Free energy of the spin-½ Heisenberg ferromagnet on the edge-decorated triangular lattice with two types of bond at T = 8

The infinite edge-decorated triangular lattice has sites A, B, C and D in each cell (x,y). With a bare letter meaning cell 0, the bonds of type 1 are the translates of A–B, B–C(1,−1) and B–D; those of type 2 are the translates of A–B(−1,0), B–C and B–D(0,−1). Each site has Pauli matrices σ = (X, Y, Z), and H is the sum of −σᵢ·σⱼ over bonds of type 1 and −2 σᵢ·σⱼ over bonds of type 2. Bound f = −T ln tr e^(−H/T) per site.

Bounds are rounded outwards (lower ones down, upper ones up). Gaps and their scale Δ come from the printed numbers, and Δ is rounded up.

Cover the lattice with copies of a tile of N sites. The product of their Gibbs states gives Nf ≤ −T ln tr e^(−H_tile/T) + ⟨cut bonds⟩ (Gibbs–Bogoliubov). For a lower bound, put bonds related by H's symmetries in one class, and divide each coupling in the tile by the share of its class that the tiles keep. H is then the mean of that tiling's symmetric images, and as f is concave in H, Nf is at least the scaled tile's free energy.

The tile 1 = D(0,−1), 2 = B, 3 = C, 4 = A(1,0) has these levels.
total spin 0: 6 (×2)
total spin 1: −2 (×2), 10
total spin 2: −6
The trace is 5e^(3/4) + 6e^(1/4) + 2e^(−3/4) + 3e^(−5/4) ≈ 20.093, and the cut bonds average zero, so f ≤ −6.0007. It lacks a class of bond, and so gives no lower bound.

These are the bounds from the tiles found to keep the most squared coupling, with times that leave out that search.
N | bonds kept | f ≥ | f ≤ | time
4 | 3 of 6 | – | −6.0007 | <0.01 s
8 | 7 of 12 | −6.4456 | −6.0199 | 0.04 s
12 | 12 of 18 | −6.2909 | −6.0392 | 2 s

Now order the sites by y, then x, then letter. Give each a shield, a few earlier sites, and let h be its bonds to earlier sites. By strong subadditivity, f is at least the mean over sites of ⟨h⟩ − T[S(site and shield) − S(shield)]. Each term alone is at least −T ln λmax(R), where R is e^(−h/T) traced over the site.
A has the earlier neighbour B(−1,0), and R = 2.162. Its shield then grows by D(0,−1), C(1,−1), D(−1,0), D(1,−1), C(2,−1).
B has the earlier neighbours A, C(1,−1), D(0,−1), and R has eigenvalues 2.054 (×2), 2.162 (×2), 2.400 (×4). Its shield then grows by D(−1,0), D(1,−1), C(2,−1).
C has the earlier neighbour B, and R = 2.162. Its shield then grows by D(−1,0), D(−2,0), C(−1,0), D(1,−1), D(−3,0).
D has the earlier neighbour B, and R = 2.043. Its shield then grows by D(−1,0), D(1,−1), C, C(2,−1), D(2,−1).
So −2 ln(2.162 × 2.400 × 2.162 × 2.043) gives f ≥ −6.27. The Markov entropy decomposition instead minimizes that mean over density matrices that agree wherever their images under H's symmetries overlap, with shields grown to k sites. Its gap to the best tiling's f ≤ −6.0392 is given relative to Δ = 0.592, the most that the best lower bound lets f lie below −T ln 2.
k | unknown averages | f ≥ | gap/Δ | time
1 | 7 | −6.2294 | 32% | 0.2 s
2 | 9 | −6.1668 | 22% | 0.2 s
3 | 24 | −6.1449 | 18% | 0.2 s
4 | 83 | −6.1383 | 17% | 0.4 s
5 | 311 | −6.1374 | 17% | 2 s
6 | 1282 | −6.1367 | 16% | 15 s

These are some uncertified averages in the density matrices that attain those bounds, with a dash where none of them holds the sites.
average | k = 1 | k = 2 | k = 6
⟨XX⟩ on A, B | 0.166 | 0.129 | 0.105
⟨XX⟩ on A, B(−1,0) | 0.193 | 0.188 | 0.186
⟨ZZ⟩ on A, D(0,−1) | 0.323 | 0.050 | 0.026
⟨ZZ⟩ on B(−1,0), D(0,−1) | – | 0.125 | 0.008
⟨ZZ⟩ on A, C(1,−1) | 0.333 | 0.333 | 0.013
⟨ZZ⟩ on D, D(−1,0) | – | 0.020 | 0.002

With translations as the only lattice symmetry, k = 4 gives −6.1406. For comparison, the high-temperature series −T ln 2 − (45/8)T⁻¹ + (27/4)T⁻² + (447/16)T⁻³ is no bound. It is set beside the bounds on f here.
T | k = 4 ≥ | tiles ≤ | series
32 | −22.350 | −22.326 | −22.349
16 | −11.415 | −11.367 | −11.409
8 | −6.139 | −6.039 | −6.088
4 | −3.763 | −3.556 | −3.320
2 | −2.814 | −2.466 | 0.981